Sturmian bounds for H₇⁶⁺ as a piece of the simple cubic lattice

Nuclei 1–7, each of charge 1, are fixed at (0,0,1), (0,1,0), (0,1,1), (0,2,0), (1,2,0), (1,2,1) and (2,2,1), in units of 1.5. An electron in ℝ³, at distances r₁, …, r₇ from them, has H = −½Δ − 1/r₁ − … − 1/r₇ in atomic units. We enclose its ground energy E.

Bounds are rounded outwards (lower ones down, upper ones up), and the ratios Mv/v up for E's lower bound and down for its upper one. Gaps and percentages of −E come from the printed bounds.

The point group Cs makes the sites within {1,7}, {2,5} and {3,6} equivalent. The table gives the distances Rᵢⱼ, the potential of the other charges Zⱼ, and ⟨H⟩ (rounded up) in each nucleus's own 1s orbital. Distances, overlaps and matrices are shown rounded, but used unrounded.
site | to 1 | to 2 | to 3 | to 4 | to 5 | to 6 | to 7 | Σ Zⱼ/Rᵢⱼ | 1s energy
1 | 0 | 2.12 | 1.5 | 3.35 | 3.67 | 3.35 | 4.24 | 2.24 | −2.63
2 | 2.12 | 0 | 1.5 | 1.5 | 2.12 | 2.60 | 3.67 | 2.93 | −3.21
3 | 1.5 | 1.5 | 0 | 2.12 | 2.60 | 2.12 | 3.35 | 2.96 | −3.24
4 | 3.35 | 1.5 | 2.12 | 0 | 1.5 | 2.12 | 3.35 | 2.87 | −3.16
Site 3 gives E ≤ −3.24, and merging all 7 units of charge gives E ≥ −24.5.

In the inner product of −½Δ + k²/2, k/rᵢ = Σₙ Pᵢₙ/n, where Pᵢₙ projects on the n² Sturmians of shell n about site i (hydrogen orbitals, all with exponent k). So H ≥ −k²/2 exactly when K = Σ ZᵢPᵢₙ/n is at most k (Birman–Schwinger). Past shell N, replacing 1/n by 1/(N+1) raises K and gives a lower bound on E, while replacing it by 0 gives an upper bound. As Σₙ Pᵢₙ = 1, either leaves a finite matrix.

For N = 1, K ≤ 3.5 + ½Σ ZᵢPᵢ₁, and that sum's nonzero eigenvalues are those of Mᵢⱼ = S(Rᵢⱼ)Zⱼ, with the overlap S(R) = (1+kR)e^(−kR). For a positive v, the top one lies between the least and greatest (Mv)ᵢ/vᵢ (Collatz–Wielandt). At k = 4.1, S(1.5) = 0.015, S(2.12) = 0.0016 and the rest are under 0.0005. Here are M, with its columns summed over equivalent sites, and a v:
M | 1,7 | 2,5 | 3,6 | 4 | v | Mv/v
1 | 1.000 | 0.002 | 0.015 | <0.001 | 1 | 1.017
2 | 0.002 | 1.002 | 0.016 | 0.015 | 1 | 1.035
3 | 0.015 | 0.016 | 1.002 | 0.002 | 1 | 1.035
4 | <0.001 | 0.031 | 0.003 | 1 | 1 | 1.034
So K ≤ 3.5 + 1.035/2 ≤ 4.1, and E ≥ −8.405.
For the upper bound, K ≥ Σ ZᵢPᵢ₁. At k = 1.73, S(1.5) = 0.268, S(2.12) = 0.119, S(2.60) = 0.061, S(3.35) = 0.021, S(3.67) = 0.013 and S(4.24) = 0.0054. Here are M, with its columns summed over equivalent sites, and a v:
M | 1,7 | 2,5 | 3,6 | 4 | v | Mv/v
1 | 1.005 | 0.132 | 0.289 | 0.021 | 3 | 1.740
2 | 0.132 | 1.119 | 0.330 | 0.268 | 5 | 1.796
3 | 0.289 | 0.330 | 1.119 | 0.119 | 5 | 1.741
4 | 0.041 | 0.537 | 0.238 | 1 | 5 | 1.799
So K reaches 1.740 ≥ 1.73, and E ≤ −1.49645.

More shells, with k tuned, give these bounds in interval arithmetic. Only functions invariant under Cs are needed, as the ground state is positive.
N | functions | tail 7/(N+1) | lower | upper | gap/(−E) | time
1 | 4 | 7/2 | −8.07 | −1.53 | 171% | 20 ms
2 | 19 | 7/3 | −4.88 | −2.37 | 66% | 20 ms
3 | 52 | 7/4 | −4.10 | −3.07 | 27% | 20 ms
4 | 110 | 7/5 | −3.92 | −3.49 | 11% | 30 ms
6 | 329 | 1 | −3.842 | −3.772 | 1.8% | 90 ms
8 | 732 | 7/9 | −3.832 | −3.810 | 0.58% | 0.4 s
11 | 1804 | 7/12 | −3.8273 | −3.8198 | 0.20% | 3.3 s
From N = 6 to 11 the gap falls like N^−3.7. The upper bound passes site 3's −3.24 by N = 4. An uncertified Ritz calculation in 337 Gaussians gives −3.8245.

A cut only misprices the weight beyond it. Here, uncertified, are the N = 11 trial state's weights ⟨Pᵢₙ⟩ in percent, the Gaussians' ⟨1/rᵢ⟩ = −∂E/∂Zᵢ, and the same derivative of the N = 2 lower bound.
site | n=1 | 2 | 3 | 4 | 5 | 6 | n>6 | ⟨1/rᵢ⟩ | at N=2
1 | 1.2 | 5.3 | 15.8 | 25.9 | 24.9 | 15.7 | 11.2 | 0.407 | 0.948
2 | 16.7 | 29.5 | 29.8 | 15.7 | 5.1 | 1.6 | 1.6 | 0.777 | 1.30
3 | 13.8 | 24.6 | 29.9 | 21.3 | 7.0 | 1.5 | 1.9 | 0.718 | 1.18
4 | 16.6 | 31.5 | 32.1 | 14.3 | 3.2 | 1.0 | 1.3 | 0.791 | 1.34
So ⟨−½Δ⟩ ≈ −3.825 + 2×0.407 + 2×0.777 + 2×0.718 + 0.791 ≈ 0.77. Cutting only some sites from 8 shells to 2 drops the lower bound from −3.832 to −4.248 for {1,7} (11% of −E), −3.975 for {3,6} (3.7%), −3.944 for {2,5} (2.9%) and −3.876 for {4} (1.2%).

Multiplying every length by t, at N = 8, with the nuclear repulsion U ≥ 9.570/t:
t | E | gap/(−E) | E + U at least
0.25 | [−10.2938, −10.2861] | 0.075% | 27.9
0.5 | [−6.494, −6.482] | 0.19% | 12.6
0.75 | [−4.800, −4.784] | 0.33% | 7.96
1 | [−3.832, −3.810] | 0.58% | 5.73
1.25 | [−3.204, −3.175] | 0.91% | 4.45
1.5 | [−2.763, −2.725] | 1.4% | 3.61
2 | [−2.192, −2.113] | 3.7% | 2.59
E rises with t (Lieb–Simon), so each row's lower bound holds out to the next, starting from −24.5 at t = 0. That keeps E + U above hydrogen's −0.5 for all t ≤ 2.